Replacing the long-range repulsion in a 12-dot piece of the triangular lattice by a short-range lower bound

The dots, with one orbital each, lie on a triangular grid:

               1
 2   3       4   5
   6   7   8   9  10
        11  12

The 20 nearest-neighbour bonds are 2–3, 4–5, 6–7–8–9–10, 11–12, 1–4, 1–5, 2–6, 3–6, 3–7, 4–8, 4–9, 5–9, 5–10, 7–11, 8–11, 8–12 and 9–12. The Hamiltonian is H = −t Σ hᵢⱼ + U Σ nᵢ↑nᵢ↓ + Σ Vᵢⱼnᵢnⱼ, where hᵢⱼ = Σσ (c†ᵢσ cⱼσ + h.c.) hops along a bond. Here t = 1 and U = 6, so energies are in units of t. The last sum has each pair of dots once. At r spacings apart, Vᵢⱼ is 3/r rounded to 0.01.

E₀ is the lowest energy of this finite extended Hubbard model with three electrons. How much of the repulsion can a short-range model keep, while staying below it as an operator?

Bounds are rounded outwards (lower ones down, upper ones up), and the uniform repulsion W is rounded down. Errors come from the printed numbers.

Up to one-body terms the repulsion is ½Σᵢⱼ Vᵢⱼnᵢnⱼ, with Vᵢᵢ = U. Some of its rows are:
dot 1: 6.00, 0.83, 1.13, 3.00, 3.00, 0.87, 1.13, 1.50, 1.73, 1.50, 1.00, 1.13
dot 2: 0.83, 6.00, 3.00, 1.00, 0.75, 3.00, 1.73, 1.13, 0.83, 0.65, 1.13, 0.87
dot 3: 1.13, 3.00, 6.00, 1.50, 1.00, 3.00, 3.00, 1.73, 1.13, 0.83, 1.50, 1.13
dot 4: 3.00, 1.00, 1.50, 6.00, 3.00, 1.13, 1.73, 3.00, 3.00, 1.73, 1.50, 1.73
dot 5: 3.00, 0.75, 1.00, 3.00, 6.00, 0.83, 1.13, 1.73, 3.00, 3.00, 1.13, 1.50
dot 6: 0.87, 3.00, 3.00, 1.13, 0.83, 6.00, 3.00, 1.50, 1.00, 0.75, 1.73, 1.13

Put xᵢ = nᵢ − ρᵢ, with ρ = (0.18, 0.3, 0.27, 0.26, 0.34, 0.32, 0.16, 0.28, 0.34, 0.17, 0.16, 0.22) rounded from the density of H's numerical ground state and adjusted so that Σxᵢ = 0; all eigenvalues below are on such neutral vectors. If V − W is positive semidefinite on them, dropping ½x·(V − W)x can only lower the energy. This is Onsager's argument, and it leaves the repulsion W and a one-body potential. The simpler model's ground state, tried in the full H, also gives an upper bound. A uniform on-site W can be as large as V's least eigenvalue, 1.854, whose charge pattern is (0.12, −0.21, 0.26, −0.34, 0.06, 0.25, −0.57, 0.47, 0.10, −0.03, 0.21, −0.31). With W = 1.85, the dropped term's mean in H's numerical ground state is spread over V's eigenvectors as follows.

eigenvalue v | ⟨x²⟩ along it | ½(v − 1.85)⟨x²⟩
1.854 | 0.2295 | 0.0005
2.007 | 0.2878 | 0.023
2.217 | 0.2438 | 0.045
2.462 | 0.2471 | 0.076
2.838 | 0.2554 | 0.126
2.965 | 0.2857 | 0.159
3.888 | 0.2090 | 0.213
4.024 | 0.2119 | 0.230
5.366 | 0.1767 | 0.311
7.661 | 0.1174 | 0.341
11.002 | 0.0425 | 0.194

A small semidefinite program then chooses, for each of three ranges, a W that is positive semidefinite on neutral vectors and makes that mean nearly least, and V − W ⪰ 0 is checked exactly after rounding. The longest-ranged W is not shown. The table has each entry where some W isn't 0.

dot or pair | V | W on-site | W up to one bond
1 | 6.00 | 2.75 | 4.35
2 | 6.00 | 2.35 | 4.80
3 | 6.00 | 2.76 | 3.88
4 | 6.00 | 1.66 | 3.88
5 | 6.00 | 2.07 | 4.08
6 | 6.00 | 2.80 | 3.87
7 | 6.00 | 0.47 | 3.14
8 | 6.00 | 2.09 | 3.63
9 | 6.00 | 1.63 | 3.52
10 | 6.00 | 3.04 | 3.90
11 | 6.00 | 2.30 | 3.78
12 | 6.00 | 1.98 | 3.93
1–4 | 3.00 | 0 | 1.32
1–5 | 3.00 | 0 | 1.37
2–3 | 3.00 | 0 | 1.53
2–6 | 3.00 | 0 | 1.49
3–6 | 3.00 | 0 | 1.11
3–7 | 3.00 | 0 | 0.70
4–5 | 3.00 | 0 | 1.16
4–8 | 3.00 | 0 | 0.90
4–9 | 3.00 | 0 | 0.87
5–9 | 3.00 | 0 | 0.97
5–10 | 3.00 | 0 | 1.20
6–7 | 3.00 | 0 | 0.76
7–8 | 3.00 | 0 | 0.87
7–11 | 3.00 | 0 | 0.83
8–9 | 3.00 | 0 | 0.90
8–11 | 3.00 | 0 | 1.10
8–12 | 3.00 | 0 | 1.20
9–10 | 3.00 | 0 | 0.95
9–12 | 3.00 | 0 | 1.00
11–12 | 3.00 | 0 | 1.30

Each interacting model's energy is certified by Cholesky factorization in every spin sector, in about 0.04 s. The best determinant found gives −4.643, which is 0.247 above the last row's upper bound. Errors are measured from that bound, as shares of this correlation energy.

W | largest eigenvalue of V − W | dropped term's mean in H's state | Σ⟨nᵢ↑nᵢ↓⟩ in the simpler model | E₀ ≥ | E₀ ≤ | lower bound's error
none (Hartree) | 11.00 | 3.852 | 0.16 | −9.101 | −4.261 | 1705%
uniform on-site | 9.15 | 1.719 | 0.10 | −6.786 | −4.619 | 768%
on-site | 8.81 | 1.372 | 0.11 | −6.500 | −4.506 | 652%
up to one bond | 4.12 | 0.360 | 0.06 | −5.267 | −4.871 | 153%
up to two bonds | 1.89 | 0.127 | 0.06 | −5.021 | −4.887 | 53%
all of V | 0.00 | 0.000 | 0.06 | −4.891 | −4.890 | –

Cutting V off in the fluctuations x, while keeping the one-body potential, isn't safe. Taking U alone or U and the bonds' Vᵢⱼ as W leaves least eigenvalues of −4.15 and −4.56 in V − W, and gives energies of about −1.915 and −4.572, both above E₀.